Casimir bounds for spins 1/2 on a pentagonal prism with all its sides capped

All 15 sites have spin s = 1/2. H = Σ J Sᵢ·Sⱼ over 35 bonds:
J = 4 on 1–11, 1–15, 2–11, 2–12, 3–12, 3–13, 4–13, 4–14, 5–14, 5–15, 6–11, 6–15, 7–11, 7–12, 8–12, 8–13, 9–13, 9–14, 10–14, 10–15
J = 2 on 1–6, 2–7, 3–8, 4–9, 5–10
J = 1 on 1–2, 1–5, 2–3, 3–4, 4–5, 6–7, 6–10, 7–8, 8–9, 9–10
Bound E₀, the lowest of its 32,768 energies, by splitting H into solvable pieces.

Bounds are rounded outwards (lower ones down, upper ones up). Gaps, the slack and its shares come from the printed numbers.

If H is a sum of pieces, E₀ is at least the sum of their lowest eigenvalues. S(A) sums the spins on the sites A, so S(A)² = Σ s(s+1) + 2Σ Sᵢ·Sⱼ. Two such spins of sizes a and b, coupled to c (written a ⊗ b → c), have S(A)·S(B) = [c(c+1) − a(a+1) − b(b+1)]/2. Images are under the 20 symmetries generated by (2 5)(3 4)(7 10)(8 9)(11 15)(12 14), (1 2)(3 5)(6 7)(8 10)(12 15)(13 14) and (1 6)(2 7)(3 8)(4 9)(5 10).

Minimizing each bond, E₀ ≥ −10×(1/2)×(1/2 + 1) − 5×2×(1/2)×(1/2 + 1) − 20×4×(1/2)×(1/2 + 1) = −75. That would need S₁·S(2,5,6,11,15) = −5×0.75 = −3.75, below its minimum −1.75.

A star is a site with some of its neighbours. A linear program shares the couplings among stars:
  0.5 S₁·S(2,6,11,15) ≥ −0.5×(1/2)×(2 + 1) = −0.75 [20 images]
  3 S₁₁·S(1,2,6,7) ≥ −3×(1/2)×(2 + 1) = −4.5; likewise S₁₂·S(2,3,7,8), S₁₃·S(3,4,8,9), S₁₄·S(4,5,9,10) and S₁₅·S(1,5,6,10)
Pairs in several pieces get their full J: 2×0.5 = 1 on 1–2; 4×0.5 = 2 on 1–6; 3 + 2×0.5 = 4 on 1–11 (and pairs equivalent by symmetry). So E₀ ≥ −20×0.75 − 5×4.5 = −37.5. No weights do better: ⟨Sᵢ·Sⱼ⟩ = −0.25 on 1–2; −0.5 on 1–6; −0.375 on 1–11 (and images) obeys all such inequalities at this energy. But it makes S(1,6,11)² = 2.25 + 2×(−0.5 − 2×0.375) = −0.25, below its minimum 0.75.

Adding triangles:
  2 S₁₁·S(1,2,6,7) ≥ −2×(1/2)×(2 + 1) = −3; likewise S₁₂·S(2,3,7,8), S₁₃·S(3,4,8,9), S₁₄·S(4,5,9,10) and S₁₅·S(1,5,6,10)
  0.5 S(1,2,11)² ≥ 0.5×(1/2)×(3/2) = 0.375 [10 images]
  0.5 S(1,6,11)² ≥ 0.5×(1/2)×(3/2) = 0.375 [10 images]
Pairs in several pieces get their full J: 2×1 = 2 on 1–6; 2 + 2×1 = 4 on 1–11 (and pairs equivalent by symmetry). Subtract the squares' s(s+1) terms, 30×0.75 = 22.5. So E₀ ≥ −5×3 + 10×0.375 + 10×0.375 − 22.5 = −30. Bicliques such as S(1,7)·S(2,6,11) gain nothing.

S(A)², S(B)² and S(A)·S(B) commute, so mixed pieces are solvable too, bonded or not:
  4 S₁₁·S(1,2,6,7) + 0.5 S(1,2,6,7)² is least at 1/2 ⊗ 2 → 3/2: 4×(−1.5) + 0.5×6 = −3 [5 images]
  −S₁·S₇ ≥ −(1/2)×(1/2) = −0.25; likewise S₁·S₁₀, S₂·S₆, S₂·S₈, S₃·S₇, S₃·S₉, S₄·S₈, S₄·S₁₀, S₅·S₆ and S₅·S₉
Pairs in several pieces get their full J: 2×1 = 2 on 1–6; 1 − 1 = 0 on 1–7 (and pairs equivalent by symmetry). Subtract the squares' s(s+1) terms, 10×0.75 = 7.5. So E₀ ≥ −5×3 − 10×0.25 − 7.5 = −25.

Any state's mean energy bounds E₀ from above. A collinear state with 11…15 down frustrates 15 bonds and gives −20×1 + 10×0.25 + 5×0.5 = −15. In a coupled state Sᵢ acts as gᵢS(A) (projection theorem), with g = 1 at first. Joining A to B adds the energy K times the product S(A)·S(B), where K = Σ J gᵢgⱼ over the bonds between them:
  Align S(1,6) to 1: g = 1/2, inner bonds 2×0.25 = 0.5.
  Align S(2,7) to 1: g = 1/2, inner bonds 2×0.25 = 0.5.
  Align S(4,9) to 1: g = 1/2, inner bonds 2×0.25 = 0.5.
  Align S(13,14) to 1: g = 1/2.
  S(4,9) with S(13,14), 1 ⊗ 1 → 0: product (0 − 2 − 2)/2 = −2, K = 4×4×(1/2)×(1/2) = 4, energy −8.
  S₅ with S₁₀, 1/2 ⊗ 1/2 → 0: product (0 − 0.75 − 0.75)/2 = −0.75, K = 2, energy −1.5.
  S(2,7) with S₁₂, 1 ⊗ 1/2 → 1/2: product (0.75 − 2 − 0.75)/2 = −1, K = 2×4×(1/2) = 4, energy −4; g scales by (2 − 1)/0.75 = 4/3 and −1/3.
  S(1,6) with S₁₅, 1 ⊗ 1/2 → 1/2: product (0.75 − 2 − 0.75)/2 = −1, K = 2×4×(1/2) = 4, energy −4; g scales by (2 − 1)/0.75 = 4/3 and −1/3.
  S(1,6,15) with S(2,7,12), 1/2 ⊗ 1/2 → 1: product (2 − 0.75 − 0.75)/2 = 0.25, K = 2×1×(2/3)×(2/3) = 8/9, energy 2/9; g scales by 1/2 and 1/2.
  S(1,2,6,7,12,15) with S₁₁, 1 ⊗ 1/2 → 1/2: product (0.75 − 2 − 0.75)/2 = −1, K = 4×4×(1/3) = 16/3, energy −16/3.
  S₃ with S₈, 1/2 ⊗ 1/2 → 0: product (0 − 0.75 − 0.75)/2 = −0.75, K = 2, energy −1.5.
So E₀ ≤ 3×0.5 − 8 − 2×1.5 − 2×4 + 2/9 − 16/3 = −407/18, with S = 1/2 carried by S(1,2,6,7,11,12,15).

method | certified E₀ | relative gap to −24.471
35 bonds | ≥ −75.000 | 206%
+ 315 stars | ≥ −37.500 | 53%
+ 20 triangles | ≥ −30.000 | 23%
+ 40 bicliques | ≥ −30.000 | 23%
15 pieces as above | ≥ −25.000 | 2.2%
SDP, ⟨O†O⟩ ≥ 0 for O linear in the spins (10 moments, <0.1 s) | ≥ −45.001 | 84%
SDP, O quadratic (251 moments, 0.3 s) | ≥ −25.090 | 2.5%
collinear | ≤ −15.000 | 39%
coupled | ≤ −22.611 | 7.6%
matrix-product state (55 multiplets kept, S = 5/2, 0.9 s) | ≤ −24.471 | 0

Uncertified ⟨Sᵢ·Sⱼ⟩, averaged over images, in the matrix-product state (coupled state in brackets): 0.209 (0.022) on 1–2, 0.250 (−0.150) on 1–6, −0.363 (−0.267) on 1–11. The last split's slack, −24.471 + 25 = 0.529, divides among its pieces by how far their means in that state (from unrounded correlations) exceed their minima:
piece | mean | minimum | share with images
−S₁·S₇ | −0.209 | −0.25 | 78%
4 S₁₁·S(1,2,6,7) + 0.5 S(1,2,6,7)² | −2.9764 | −3 | 22%